Glauber dynamics of the hard-core gas on the honeycomb lattice with a site on every edge

Every site of the honeycomb lattice with a site on every edge (each corner site has 3 neighbours; each edge site has 2 neighbours) has a particle (●) or none (○). A configuration's weight has a factor 0 per bond with both ends occupied, 1/8 per particle on corner sites and 2 per particle on edge sites. At rate 1 each site is redrawn given the rest. Bound the generator's least nonzero decay rate Δ, for all large periodic systems whose sides are multiples of 6 cells.

All bounds and ranges are rounded outwards (lower limits down, upper ones up). The percentage width comes from the printed bounds.

Dobrushin's bound. A one-site difference between two coupled copies heals at rate 1. It spreads to a neighbour no faster than its influence, the total variation by which it changes that neighbour's law. So Δ ≥ 1 − Σ influence. Throughout, outside neighbours are treated as independent, even if shared or adjacent, which only adds cases. A site's law, as one neighbour (the partner) changes, with one row for each value of its odds:
other neighbours | odds ●:○ without the partner | P(●) if the partner is ●, ○ | influence
corner site:
●● | 0:1 | 0, 0 | 0
○○ | 1:8 | 0, 1/9 | 1/9
edge site:
● | 0:1 | 0, 0 | 0
○ | 2:1 | 0, 2/3 | 2/3
Here weighting corner and edge sites 3:1 multiplies each term by the neighbour's weight over the site's, and 1 − max(1·2/3, 6·1/9) gives Δ ≥ 1/3.

Pairs. Minus the generator is a sum H of projectors hₓ = 1 − (conditional average over site x), which commute unless adjacent, so H² ≥ H + Σ{h,h′} over bonds. Also {h,h′} ≥ −c(th + h′/t) for any t > 0, with c the two sites' maximal correlation given the rest. The largest distinct values:
their odds without each other | joint weights | c²
1:8, 2:1 | [[0,1], [16,8]] | 16²/(1·24·16·9) = 2/27
So c ≤ 0.2722. Then weighting corner and edge sites 5:4 multiplies each term by the neighbour's weight over the site's, and 1 − max((12/5)·0.2722, (5/2)·0.2722) gives Δ ≥ 0.3195.

Clusters. A semidefinite program shares the products in H² among the bonds and the connected sets of k sites, so that each set's Σb{h,h′} + Σah is ≥ 0 for every boundary. Then Δ ≥ 1 − Σa, summed over the sets that contain a site.
k | shapes | boundary cases | Δ ≥ (each a constant) | Δ ≥ (each a depends on the neighbours) | unknowns in the latter | seconds
2 | 1 | 3 | 0.333 | 0.333 | 2 | 0.01
3 | 2 | 11 | 0.528 | 0.528 | 10 | 0.02
4 | 2 | 15 | 0.615 | 0.615 | 16 | 0.04
5 | 3 | 25 | 0.687 | 0.687 | 31 | 0.09
Without the positive products of non-neighbours, k = 5 gives 0.407.

Upper bound. Δ ≤ ⟨H²⟩/⟨H⟩ for any test function. Take Σεₓuₓ, with u = 1, 0 on ●, ○ and ε alternating in sign, of size 4:1 on corner and edge sites. With dₓ = hₓuₓ, the ratio is 1 + 2Σ_bonds Re(ε*ε′)⟨dd′⟩/Σ_sites |ε|²⟨d²⟩. Each average lies between its extremes over all boundary conditions of a surrounding patch:
patch | ⟨d²⟩ corner | ⟨d²⟩ edge | ⟨dd′⟩ | Δ ≤
5 sites (0.01 s) | 0.004 to 0.0383 | 0.204 to 0.222 | 0.0026 to 0.0238 | 0.935
10 sites (0.01 s) | 0.00413 to 0.00516 | 0.217 to 0.221 | 0.00269 to 0.00317 | 0.845
14 sites (0.02 s) | 0.00421 to 0.00492 | 0.2198 to 0.2202 | 0.00274 to 0.00317 | 0.840
20 sites (0.4 s) | 0.00421 to 0.00423 | 0.2198 to 0.2202 | 0.00276 to 0.00303 | 0.834
Per cell, the last is 1 + (−48·0.00276)/(32·0.00423 + 3·0.2202). So 0.687 ≤ Δ ≤ 0.834, a width of 18% of the upper bound.